Classical spins with Kitaev terms on the Lieb lattice, with J₁, J₂ and K₂

The infinite Lieb lattice consists of the integer points (x, y) with no odd coordinate (type A) or one (type B), with metric R² = x² + y². Each site has a classical unit vector S in three dimensions, and each pair of class 1 has the energy J₁ S·S′ and each pair of class 2 has the energy J₂ S·S′ + K₂ S_γS′_γ. For the separation (x, y) from S to S′, n is the shortest integer vector along (x, y, 0), and γ is the axis on which n vanishes.

class | R² | example | pairs per site
1 | 1 | (0,0) to (1,0), A–B | 4/3
2 | 2 | (1,0) to (0,1), B–B | 4/3

Bound the ground-state energy per site, E₀, for (J₁, J₂, K₂) = (−5, 1, −2), (2, 1, −1), (3, 2, 1) and (−2, 1, 2).

Decimal bounds are rounded outwards (lower ones down, upper ones up). Gaps come from the printed bounds.

The Luttinger–Tisza method relaxes |S| = 1 on every site to ⟨|S|²⟩ = 1 on average. The energy is then a quadratic form in Fourier modes, so E₀ ≥ min λ(k), where λ is the lowest eigenvalue of Λ = ½ Σ M e^(ik·r), summed over the separations r from one sublattice to another, with M the matrix of a bond S·MS′. Here k·r = ux + vy, and the sublattices are those of (0,0), (0,1) and (1,0). The nonzero upper entries are
Λ(1x,2x) = Λ(1y,2y) = Λ(1z,2z) = J₁ cos v
Λ(1x,3x) = Λ(1y,3y) = Λ(1z,3z) = J₁ cos u
Λ(2x,3x) = Λ(2y,3y) = 2J₂ cos u cos v
Λ(2z,3z) = 2J₂ cos u cos v + 2K₂ cos u cos v

Symmetric points of the zone, with some exact eigenvalues, are:
k₁ = (0°, 0°): −2J₂ − 2K₂, −2J₂ (×2), and six more
k₂ = (90°, 0°): −J₁ (×3), 0 (×3), J₁ (×3)
k₃ = (90°, 90°): 0 (×9)

For (−5, 1, −2), the largest singular value of M is 5 in class 1 and 1 in class 2, so term by term E₀ ≥ −(4/3)·5 − (4/3)·1 = −8.
In floating point, λ = −8.1414, −5, 0 at the symmetric points. The least found is −8.1414, at k₁. That is weaker than the bound so far. The eigenvector at (0°, 0°) would need |S|² = (1.290, 0.855, 0.855) on the sublattices.
Lyons and Kaplan fix ⟨|S|²⟩ on each type of site, so a shift of Λ’s diagonal that sums to zero costs unit spins nothing. Adding 2 on A and −1 on B lifts the least λ to −8, at k₁.
Parallel spins along (0,0,−1) have energies per site, coupling by coupling, of (−20/3, 4/3, −8/3) and E = −8. So E₀ = −8.

For (2, 1, −1), the largest singular value of M is 2 in class 1 and 1 in class 2, so term by term E₀ ≥ −(4/3)·2 − (4/3)·1 = −4.
Here λ = −2.8284, −2, 0 at the symmetric points. The least found is −2.8284, at k₁. A grid of N steps along each reciprocal period misses at most B(2π/N)²/8, where B sums bounds on Λ's second derivatives in those phases. With B = 2, the grids N = 8, 64, 8192 (refined only where needed, in interval arithmetic) each have the least λ = −2.8284, and so prove E₀ ≥ −2.99, −2.8309, −2.8285. The eigenvector at (0°, 0°) would need |S|² = (3/2, 3/4, 3/4) on the sublattices.
Adding 4/3 on A and −2/3 on B lifts the least λ to −8/3, at k₁. With B = 2, the grid N = 8192 has the least λ = −8/3, and so proves E₀ ≥ −2.6667.
Collinear spins with periods (2,0), (0,2), pointing along [0,0,−1] at (0,0); [0,0,1] at (1,0), (0,1), have energies (−8/3, 4/3, −4/3) and E = −8/3. So −2.6667 ≤ E₀ ≤ −8/3. Relative to the size of the upper bound, the gaps were 50% (terms), 6.1% (Luttinger–Tisza) and 0.0013% (Lyons–Kaplan, all from the grid and rounding).

For (3, 2, 1), the largest singular value of M is 3 in class 1 and 3 in class 2, so term by term E₀ ≥ −(4/3)·3 − (4/3)·3 = −8.
Here λ = −6, −3, 0 at the symmetric points. The least found is −6, at k₁. With B = 9/2, the grids N = 8, 64, 8192 each have the least λ = −6, and so prove E₀ ≥ −6.35, −6.0055, −6.0001. The eigenvector at (0°, 0°) would need |S|² = (0, 3/2, 3/2) on the sublattices.
Adding −14/5 on A and 7/5 on B lifts the least λ to −23/5, at k₁. With B = 9/2, the grid N = 8192 has the least λ = −23/5, and so proves E₀ ≥ −4.6001, in 0.1 s.
Nearly coplanar spins with periods (2,0), (0,2), pointing along [43,999,0] at (0,0); [−26,−599,1908] at (1,0); [−26,−599,−1908] at (0,1), have energies (−1.1991368, −2.1873569, −1.2135059) and E ≤ −4.5999. So −4.6001 ≤ E₀ ≤ −4.5999. The gaps were 74% (terms), 30% (Luttinger–Tisza) and 0.0043% (Lyons–Kaplan, all from the grid and rounding).

For (−2, 1, 2), the largest singular value of M is 2 in class 1 and 3 in class 2, so term by term E₀ ≥ −(4/3)·2 − (4/3)·3 = −20/3.
Here λ = −6, −2, 0 at the symmetric points. The least found is −6, at k₁. With B = 4, the grids N = 8, 64, 8192 each have the least λ = −6, and so prove E₀ ≥ −6.31, −6.0049, −6.0001. The eigenvector at (0°, 0°) would need |S|² = (0, 3/2, 3/2) on the sublattices.
Adding −10/3 on A and 5/3 on B lifts the least λ to −13/3, at k₁. With B = 4, the grid N = 8192 has the least λ = −13/3, and so proves E₀ ≥ −4.3334, in 0.1 s.
Nearly coplanar spins with periods (2,0), (0,2), pointing along [−1617,1178,0] at (0,0); [−202,147,−968] at (1,0); [−202,147,968] at (0,1), have energies (−0.6664, −1.1668, −2.5001) and E ≤ −4.3333. So −4.3334 ≤ E₀ ≤ −4.3333. The gaps were 54% (terms), 38% (Luttinger–Tisza) and 0.0023% (Lyons–Kaplan, all from the grid and rounding).